Ising chain, with J₁, J₃, K and h

An infinite chain has spins σ = ±1. The energy is the sum over i of w = J₁σᵢ₋₁σᵢ + J₃σᵢ₋₃σᵢ + Kσᵢ₋₂σᵢ₋₁σᵢ − hσᵢ. Bound the least energy per site, E₀, over all sequences, for (J₁, J₃, K, h) = (2, −2, −1, 1) and (−6, 9, 5, 17).

A sequence is a walk v → v′ on 8 states, the last three symbols, and w(x) is the cost of appending x. For any function u, u(v′) − u(v) telescopes, so E₀ ≥ min [w + u(v′) − u(v)] over all steps. Any cycle's mean cost is an upper bound, and the best u reaches the minimum mean cycle.

For (2, −2, −1, 1), no step is cheaper than appending + to +−−, so E₀ ≥ −2 − 2 − 1 − 1 = −6. Howard's policy iteration chooses one step p from each state, at first the cheapest. It keeps the best cycle, reroutes the states that miss it, and solves u(v) = w − (cycle mean) + u(v′) along p. The next round takes the steps of least w + u(v′). The table gives each round's p, after rerouting, and its u.

v | w(+) | w(−) | p₁ | u₁ | p₂ | u₂
+++ | −2 | 2 | + | 0 | − | 34/3
++− | −4 | 4 | + | 4 | + | 6
+−+ | 0 | 0 | + | 6 | − | 20/3
+−− | −6 | 6 | + | 2 | + | 0
−++ | 2 | −2 | + | 4 | − | 22/3
−+− | 0 | 0 | + | 8 | − | 10/3
−−+ | 4 | −4 | − | 6 | − | 8/3
−−− | −2 | 2 | + | 6 | + | 4

Gaps are relative to the full range of the energy per site, from the minimum to the maximum mean cycle, 6.
Round 1: repeating (+) gives E₀ ≤ −2. The worst step, −+− → +−−, gives E₀ ≥ 2 − 8 = −6, a gap of 67%.
Round 2: repeating (+−−) gives E₀ ≤ −10/3. Take u = u₂. Then no excess Δ = w + u(v′) − u(v) + 10/3 is negative:

v | u | Δ(+) | Δ(−)
+++ | 34/3 | 4/3 | 0
++− | 6 | 0 | 4/3
+−+ | 20/3 | 4 | 0
+−− | 0 | 0 | 40/3
−++ | 22/3 | 28/3 | 0
−+− | 10/3 | 20/3 | 0
−−+ | 8/3 | 12 | 0
−−− | 4 | 0 | 16/3

Δ vanishes along +−− → −−+ → −+− → +−−, which repeats (+−−), so E₀ = (3J₃ + 3K + h − J₁)/3 = −10/3. No other cycle ties. A cheapest fault, …(+−−) +−+−− (+−−)…, pays 20/3 on −+− → +−+. Now vary h ≥ 0 alone. As E₀ is concave, certificates at the crossings and limits (not shown) prove the whole table.

a ground state | E₀ | range
(+−−) | (h − 11)/3 | 0 ≤ h ≤ 2
(+) | −1 − h | h ≥ 2

For (−6, 9, 5, 17), no step is cheaper than appending + to −−+, so E₀ ≥ −6 − 9 − 5 − 17 = −37.

v | w(+) | w(−) | p₁ | u₁ | p₂ | u₂
+++ | −9 | 9 | + | 0 | − | 0
++− | −7 | 7 | + | −26 | − | −20
+−+ | −19 | 19 | + | −28 | + | −24
+−− | 3 | −3 | − | −46 | − | −38
−++ | −27 | 27 | + | −18 | + | −16
−+− | −25 | 25 | + | −44 | + | −38
−−+ | −37 | 37 | + | −46 | + | −42
−−− | −15 | 15 | + | −52 | + | −46

Gaps are relative to the full range, 98/3.
Round 1: repeating (+) gives E₀ ≤ −9. The worst step, +++ → ++−, gives E₀ ≥ 9 − 26 = −17, a gap of 24%.
Round 2: repeating (−−−+++) gives E₀ ≤ −11. Take u = u₂. Then no excess Δ = w + u(v′) − u(v) + 11 is negative:

v | u | Δ(+) | Δ(−)
+++ | 0 | 2 | 0
++− | −20 | 0 | 0
+−+ | −24 | 0 | 16
+−− | −38 | 10 | 0
−++ | −16 | 0 | 34
−+− | −38 | 0 | 36
−−+ | −42 | 0 | 52
−−− | −46 | 0 | 26

Δ vanishes along ++− → +−+ → −++ → +++ → ++−, which repeats (+++−), so E₀ = (−K − h)/2 = −11. Other cycles, such as (+++−−−), have no excess either. In all, 8 steps on 7 states lie on such cycles. The largest eigenvalue of their adjacency matrix is the root 1.1510 of x⁶ − x² − 1, whose logarithm, 0.141, is the residual entropy per site. Now vary h ≥ 0 alone.

a ground state | E₀ | range
(+++−−−) | −11 | 0 ≤ h ≤ 17
(+++−) | (−5 − h)/2 | 17 ≤ h ≤ 21
(+) | 8 − h | h ≥ 21